Four electrons in a quartic double well, in one dimension

Four electrons (ħ = m = 1) move in the continuum on the whole line, in the potential v(x) = 0.1x⁴ − 0.6x² + 0.2x. They have the softened Coulomb repulsion w(r) = 2/√(r² + 0.0625). E is the lowest singlet, and E′ the lowest triplet.

Bounds, including those on v, orbital energies and Onsager's cost, are rounded outwards (lower ones down, upper ones up). Gaps come from the printed numbers.

Cutting the line at ±5 with Neumann conditions can only lower E, and v ≥ 46.500 outside. With one, two, three or four electrons out there, their repulsion dropped and the rest bounded as below, the energy is at least 3.203 + 46.500 = 49.703, 0.284 + 2 × 46.500 = 93.284, −0.522 + 3 × 46.500 = 138.978 or 4 × 46.500 = 186.000. So a lower bound for |x| < 5 holds on the whole line, up to 49.703.

Inside the cuts, orbitals 1 to 6 have energies of at least −0.522, 0.035, 0.742, 1.630, 2.688, 3.873. Dropping w gives E ≥ −2 × 0.522 + 2 × 0.035 = −0.974.

Onsager: w is positive definite, so the four electrons with countercharges 0.6, 0.7, 0.7 and 0.7 at −2.25, −1.25, 0.75 and 2 have energy ≥ 0, self-terms included. In place of their repulsion, v gains 0.6w(|x + 2.25|) + 0.7w(|x + 1.25|) + 0.7w(|x − 0.75|) + 0.7w(|x − 2|), at a cost of ½(4 + 0.6² + 0.7² + 0.7² + 0.7²)w(0) + 0.42w(1) + 0.49w(1.25) + 0.49w(2) + 0.42w(3) + 0.49w(3.25) + 0.42w(4.25) ≤ 26.167. The new levels inside the cuts give E ≥ 2 × 4.926 + 2 × 5.674 − 26.167 = −4.967, worse than dropping w.

A preliminary trial state gives E ≤ 7.97. Bazley's inequality w ≥ P[P(w + c)⁻¹P]⁻¹P − c holds for any projection P and shift c > 0. If P keeps the orbital products with energy under the cutoff 7.97 + 6c, all others stay at or above 7.97, and a finite matrix gives the bound. Projected singly, the pairs in the orbitals (1,1,2,2), even or odd under exchange, would trade means for harmonic means:
pair | number | ⟨w⟩ | 1/⟨1/(w + 0.7)⟩ − 0.7
(1,1) even | 1 | 3.530 | 2.540
(1,2) odd | 3 | 1.198 − 0.313 ≈ 0.885 | 0.796
(1,2) even | 1 | 1.198 + 0.313 ≈ 1.511 | 0.992
(2,2) even | 1 | 3.084 | 1.995
First order is about −0.974 + 3.530 + 3 × 0.885 + 1.511 + 3.084 ≈ 9.806. The cutoff 12.17 keeps 292 singlets and gives 7.845. The best trial state's main configurations in the first eight orbitals have these uncertified weights.
orbitals | energy | in that matrix's lowest state | in the best trial state
(1,1,2,2) | −2 × 0.522 + 2 × 0.035 = −0.974 | 0.5764 | 0.5576
(1,1,2,4) | −2 × 0.522 + 0.035 + 1.630 = 0.621 | 0.0419 | 0.0407
(1,1,2,6) | −2 × 0.522 + 0.035 + 3.873 = 2.864 | 0.0354 | 0.0374
(2,2,3,3) | 2 × 0.035 + 2 × 0.742 = 1.554 | 0.0335 | 0.0350
(1,2,2,5) | −0.522 + 2 × 0.035 + 2.688 = 2.236 | 0.0326 | 0.0335
(1,1,2,3) | −2 × 0.522 + 0.035 + 0.742 = −0.267 | 0.0340 | 0.0330
(1,1,3,4) | −2 × 0.522 + 0.742 + 1.630 = 1.328 | 0.0223 | 0.0229
all others | – | 0.2239 | 0.2399

Rayleigh–Ritz with walls at ±5 gives upper bounds, and gaps are relative to w's effect, 8.87.
c | cutoff | Neumann states | lower | upper | gap | time
0.7 | 12.17 | 292 | 7.845 | 7.906 | 0.69% | 0.24 s
2 | 19.97 | 921 | 7.874 | 7.897 | 0.26% | 1.2 s
At the fixed cutoff 12.17, c = 0.035 gives 7.830, c = 0.35 gives 7.839, c = 0.7 gives 7.845 and c = 0.77 gives only the omitted states' 12.17 − 6 × 0.77 = 7.55. Altogether 7.874 ≤ E ≤ 7.897.

The same method encloses the other states.
state | bound without w (inside the cuts) | main orbitals and weight | lower | upper | minus E
lowest triplet | −0.267 | (1,1,2,3), 46% | 8.137 | 8.158 | [0.240, 0.284]
lowest quintet | 1.885 | (1,2,3,4), 84% | 8.6822 | 8.6898 | [0.7852, 0.8158]
The ratio of the quintet's excitation energy to the triplet's lies in [2.76, 3.40].

Other repulsions give:
w | E | E′ − E
0.2/√(r² + 0.0625) | [0.0761, 0.0817] | [0.6481, 0.6583]
0.5/√(r² + 0.0625) | [1.560, 1.580] | [0.556, 0.592]
1/√(r² + 0.0625) | [3.848, 3.881] | [0.408, 0.483]
3/√(r² + 0.0625) | [11.369, 11.387] | [0.126, 0.170]